Lower bounds from spin-reflection positivity for a C₁₁H₁₁ radical with one square in the extended Hubbard model

The molecule is C₁₁H₁₁, with the SMILES [CH2]C1=CC(C=CC=CC=C)=C1. Its 11 carbons, numbered in that order, have one π orbital each, and the 11 bonds are 1–2–…–10, 2–11 and 4–11. The Hamiltonian is H = −t Σ hᵢⱼ + U Σ nᵢ↑nᵢ↓ + V Σ (nᵢ − 1)(nⱼ − 1), where hᵢⱼ = Σσ (c†ᵢσ cⱼσ + h.c.) hops along a bond. Here t = 1, U = 8 and V = 1.5 on the bonds, so energies are in units of t.

E(M) is the lowest energy of this finite lattice model with 11 π electrons and Sᶻ = M, that is, with total spin at least M. We certify these energies and the spin gap.

Bounds are rounded outwards (lower ones down, upper ones up), unless marked ≈. Differences and percentages come from the printed numbers.

Atoms 1, 3, 5, 7, 9 and 11 form one sublattice, against five in the other, and we start from half the difference, M = 1/2. Exchange particles and holes for the down spins, with a sign on one sublattice. A state becomes a 462×462 matrix W, indexed by the occupations a of six up electrons and b of six down holes. H acts as L(W) = TW + WT + D∘W, where T is the spinless hopping, ∘ multiplies entries, and D(a, b) = ½Σᵢⱼ Vᵢⱼ(aᵢ − bᵢ)(aⱼ − bⱼ) with Vᵢᵢ = 8. Moving one electron from atom 1 to 2 costs D = 8 − 1.5 = 6.5. The matrix V has no eigenvalue below 4.58, so the cross term −a·Vb is minus a Gram matrix.

Replacing a Hermitian W by |W| can't raise that term and changes no other, so some lowest state has W₀ ⪰ 0 (Lieb). If W ≻ 0 and L(W) ⪰ eW, then E(1/2) tr(W₀W) = tr(W₀L(W)) ≥ e tr(W₀W). This matrix form of Barta's bound needs only 462×462 factorizations for 213,444 amplitudes. The Hückel levels are ±2.277, ±1.796, ±1.339, ±0.837, ±0.308 and 0. W = 1 has L(W) = 2T, so the lowest six give e ≈ 2×(−6.557) = −13.114. The best determinant found gives −3.24149 and a converged Lanczos vector −4.14889. Errors below are measured from the latter, as shares of the correlation energy between the two, 0.90740.

The matrix exp(−βT) is a projected spin-density-wave state, and multiplying its entries by exp(−gD), a Jastrow factor, keeps it positive. With tr W² = 1 and δ = 10⁻⁷ added to the diagonal, the largest e and the Rayleigh quotient bracket E(1/2) (a dash is below −100):

β | g = 0 | g = 0.05 | g = 0.1 | g = 0.2 | g = 0.3
0.15 | [−7.9, −2.6] | [−9.2, −2.1] | [−10.1, −1.6] | [−11.5, −0.9] | [−12.3, −0.4]
0.3 | [−7.7, −3.47] | [−6.2, −3.25] | [−7.7, −2.7] | [−10.0, −1.6] | [−11.4, −0.9]
0.4 | [−20, −3.29] | [−5.5, −3.55] | [−6.5, −3.22] | [−9.2, −2.1] | [−10.9, −1.2]
0.7 | [−91, −1.3] | [−21, −3.20] | [−6.0, −3.76] | [−7.3, −3.0] | [−9.7, −1.8]
1.5 | [–, 2.5] | [−51, −0.9] | [−18, −3.0] | [−7.4, −3.75] | [−8.5, −2.6]
3 | [–, 4.1] | [−68, 0.5] | [−27, −2.0] | [−11.9, −3.67] | [−9.9, −2.8]

The best lower bound here, at β = 0.4 and g = 0.05, errs by 149%, and the best upper bound, at β = 0.7 and g = 0.1, by 43%. Lanczos vectors grown from W = 1 needn't be positive, so δ is tuned for their lower bounds.

steps | least eigenvalue of W | δ | E(1/2) ≥ | error | E(1/2) ≤ | error
4 | −0.004 | 0.03 | −5.93 | 196% | −3.527 | 69%
8 | −0.02 | 0.1 | −7.46 | 365% | −3.977 | 19%
12 | −0.008 | 0.1 | −8.63 | 494% | −4.081 | 7.5%
16 | −0.008 | 0.1 | −9.34 | 572% | −4.117 | 3.5%
24 | −0.003 | 0.01 | −8.64 | 495% | −4.1433 | 0.62%
32 | −8×10⁻⁴ | 0.01 | −8.89 | 522% | −4.14794 | 0.10%
48 | −5×10⁻⁵ | 10⁻⁴ | −6.62 | 272% | −4.14888 | 0.0011%

After 164 Lanczos steps, W's eigenvalues begin 0.524, 0.325, 0.245, 0.230 and 0.208, and one of the 462 is below 10⁻⁷. With δ = 10⁻¹⁰ it proves −4.14891 ≤ E(1/2) ≤ −4.14889, in 5.9 s. Other sectors go the same way.

M | size of W | free electrons | E(M) ≥ | E(M) ≤ | E(M) − E(M − 1)
1/2 | 462 | −13.114 | −4.1490 | −4.1488 | –
3/2 | 330 | −12.498 | −3.9461 | −3.9460 | [0.2027, 0.2030]
5/2 | 165 | −10.824 | −3.3030 | −3.3029 | [0.6430, 0.6432]
7/2 | 55 | −8.146 | −2.4339 | −2.4338 | [0.8690, 0.8692]
9/2 | 11 | −4.554 | −1.3829 | −1.3828 | [1.0509, 1.0511]
11/2 | 1 | 0.000 | 0.0000 | 0.0000 | [1.3828, 1.3829]

So the ground state is a doublet, and the lowest state of higher spin is 0.2027 to 0.2030 above it, against 0.616 for free electrons.